Contact forces on a line: energy bounds for AABBC with masses 4 : 1 : 3

Particles on a continuous line, at zero total momentum, have H = Σpᵢ²/2mᵢ − Σgᵢⱼ δ(xᵢ − xⱼ), with ħ = 1, masses m_A = 4, m_B = 1 and m_C = 3, and couplings g_AA = 0, g_AB = 2, g_AC = 2, g_BB = 0 and g_BC = 1. Like particles are bosons. Bound the bottom E of the spectrum of AABBC, and test its stability.

Bounds given as decimals are rounded outwards (lower ones down, upper ones up), and decimal values of ε down. Percentages come from the printed numbers.

Pairs. If the kinetic energy is shared out as Σaᵢⱼpᵢⱼ², with pᵢⱼ conjugate to xᵢ − xⱼ, each attractive pair contributes at least −g²/4a. With μ the reduced mass, the naive a = 1/(8μ) drops the pairs' overall motion, and Hall and Post's a = (mᵢ + mⱼ)/(2μΣm) does not. Their optimized version also mixes spectators' momenta into each pᵢⱼ (particles are numbered alphabetically). Percentages are gaps to the best upper bound, relative to its size.
The attractive pairs AB, AC and BC get a = (5/32, 7/96, 1/6) and E ≥ 4 × (−32/5) + 2 × (−96/7) + 2 × (−3/2) = −1961/35 (157%), or a = (25/104, 49/312, 8/39) and E ≥ 4 × (−104/25) + 2 × (−312/49) + 2 × (−39/32) ≥ −31.82 (46%). With p₁₃ = (p₁ − p₃)/2 + (59/267)p₂ + (82/267)p₄ + (76/267)p₅, p₁₅ = (p₁ − p₅)/2 − (13/123)p₂ + (4/123)(p₃ + p₄) and p₃₅ = (p₃ − p₅)/2 − (72/275)(p₁ + p₂) − (78/275)p₄, the shares can be a = (0.3078, 0.2097, 0.1606), rounded down, and E ≥ −25.65 (17%).

Orderings. Cut space into the orderings of the particles, and split each contact's g into shares y and y′ for the two orderings that meet there. In one ordering, give the particles numbers u that step up by y from left to right. Completing the squares |∂ᵢΨ + 2mᵢuᵢΨ|², with Σmu shifted to 0, absorbs those shares and leaves the energy ε = −2[Σmu² − (Σmu)²/Σm], so E ≥ min ε. One choice is y = g/2. Another is Barta's, 2mᵢuᵢ = −∂ᵢ ln ψ for ψ = exp(−Σκᵢⱼ|xᵢ − xⱼ|) with κ = μg, and then ε is ψ's local energy. Mirror images are counted together.
Here κ = 0 (AA), 8/5 (AB), 24/7 (AC), 0 (BB) and 3/4 (BC).
ordering | ε for y = g/2 | 2mu from ψ | its ε
AABBC | −11 | −232/35, −232/35, 49/20, 49/20, 117/14 | −28.63
AABCB | −193/13 | −232/35, −232/35, 49/20, 48/7, 79/20 | −29.63
AACBB | −123/13 | −232/35, −232/35, 75/14, 79/20, 79/20 | −31.38
ABABC | −619/13 | −232/35, −3/4, −24/7, 49/20, 117/14 | −21.89
ABACB | −538/13 | −232/35, −3/4, −24/7, 48/7, 79/20 | −22.89
ABBAC | −448/13 | −232/35, −3/4, −3/4, −8/35, 117/14 | −17.71
ABBCA | −333/13 | −232/35, −3/4, −3/4, 3/2, 232/35 | −11.93
ABCAB | −448/13 | −232/35, −3/4, 0, 24/7, 79/20 | −15.05
ABCBA | −37 | −232/35, −3/4, 0, 3/4, 232/35 | −11.55
ACABB | −384/13 | −232/35, −3/2, 8/35, 79/20, 79/20 | −21.48
ACBAB | −457/13 | −232/35, −3/2, 3/4, 24/7, 79/20 | −15.42
BAABC | −187/13 | −79/20, −24/7, −24/7, 49/20, 117/14 | −25.39
BAACB | −138/13 | −79/20, −24/7, −24/7, 48/7, 79/20 | −26.38
BABAC | −592/13 | −79/20, −24/7, −3/4, −8/35, 117/14 | −21.20
BACAB | −32 | −79/20, −24/7, 0, 24/7, 79/20 | −18.55
BBAAC | −128/13 | −79/20, −79/20, −8/35, −8/35, 117/14 | −27.26
Halving is limited by ABABC, where u = (0, 1, 2, 3, 7/2) and E ≥ −2[251/4 − (45/2)²/13] = −619/13 (118%). Barta's choice is limited by AACBB, and gives E ≥ −31.38 (44%).

Best shares. Maximizing min ε, with y + y′ ≥ g at each contact, is a convex problem, whose solution is rounded here. The last column compares its multipliers with the orderings' probabilities in the best one-term trial state, each rounded so that they add up to 1.
ordering | y | ε | probability
AABBC | 0, 1.716, 0, 0.284 | −22.10 | 0.024 / 0.022
AABCB | 0, 1.662, 0.064, 0.716 | −22.08 | 0.053 / 0.047
AACBB | 0, 1.427, 0.936, 0 | −22.08 | 0.076 / 0.064
ABABC | 0.523, 0.284, 1.316, 0.219 | −22.08 | 0.032 / 0.032
ABACB | 0.482, 0.338, 1.229, 0.781 | −22.09 | 0.069 / 0.068
ABBAC | 0.679, 0, 0.684, 1.1 | −22.09 | 0.031 / 0.036
ABBCA | 0.778, 0, 0.621, 0.9 | −22.07 | 0.028 / 0.039
ABCAB | 0.626, 0.437, 0.771, 1.219 | −22.08 | 0.071 / 0.082
ABCBA | 0.781, 0.379, 0.379, 0.781 | −22.11 | 0.015 / 0.021
ACABB | 0.677, 0.573, 1.552, 0 | −22.10 | 0.088 / 0.085
ACBAB | 0.813, 0.563, 0.448, 1.222 | −22.10 | 0.066 / 0.076
BAABC | 1.477, 0, 1.507, 0.186 | −22.09 | 0.067 / 0.063
BAACB | 1.518, 0, 1.379, 0.814 | −22.08 | 0.143 / 0.135
BABAC | 1.321, 0.295, 0.493, 1.187 | −22.07 | 0.071 / 0.070
BACAB | 1.374, 0.621, 0.621, 1.374 | −22.10 | 0.077 / 0.081
BBAAC | 0, 1.705, 0, 1.323 | −22.09 | 0.089 / 0.079
So E ≥ −22.11, and with six decimals in y, E ≥ −22.09 (1.1%, 0.1 s).

Upper bounds. The state exp(−Σ c × gap between neighbours) is continuous if each rate c depends only on the two groups that the gap separates, and an ordering then has weight Π1/c, as does its mirror image.
Barta's ψ has c = 232/35 (A|ABBC), 79/20 (B|AABC), 117/14 (C|AABB), 464/35 (AA|BBC), 1033/140 (AB|ABC), 569/70 (AC|ABB), 79/10 (BB|AAC) and 1513/140 (BC|AAB), and the weighted mean of its unrounded ε gives E ≤ −21.26. Rates (7.5, 3.8, 8.1, 12, 8.3, 9, 7.4, 10) give −21.68, and a sum of six such terms gives −21.84 (12 s).

Result. The same method bounds the fragments, whose energies are the break-up thresholds. For the whole cluster, −22.09 ≤ E ≤ −21.84. The thresholds obey E(AABC) ≥ −14.64, E(ABBC) ≥ −9.72, E(AABB) ≥ −8.55 and E(ABC) + E(AB) ≥ −8.14, and the rest are no lower than the last, so AABBC is stable by at least 7.2.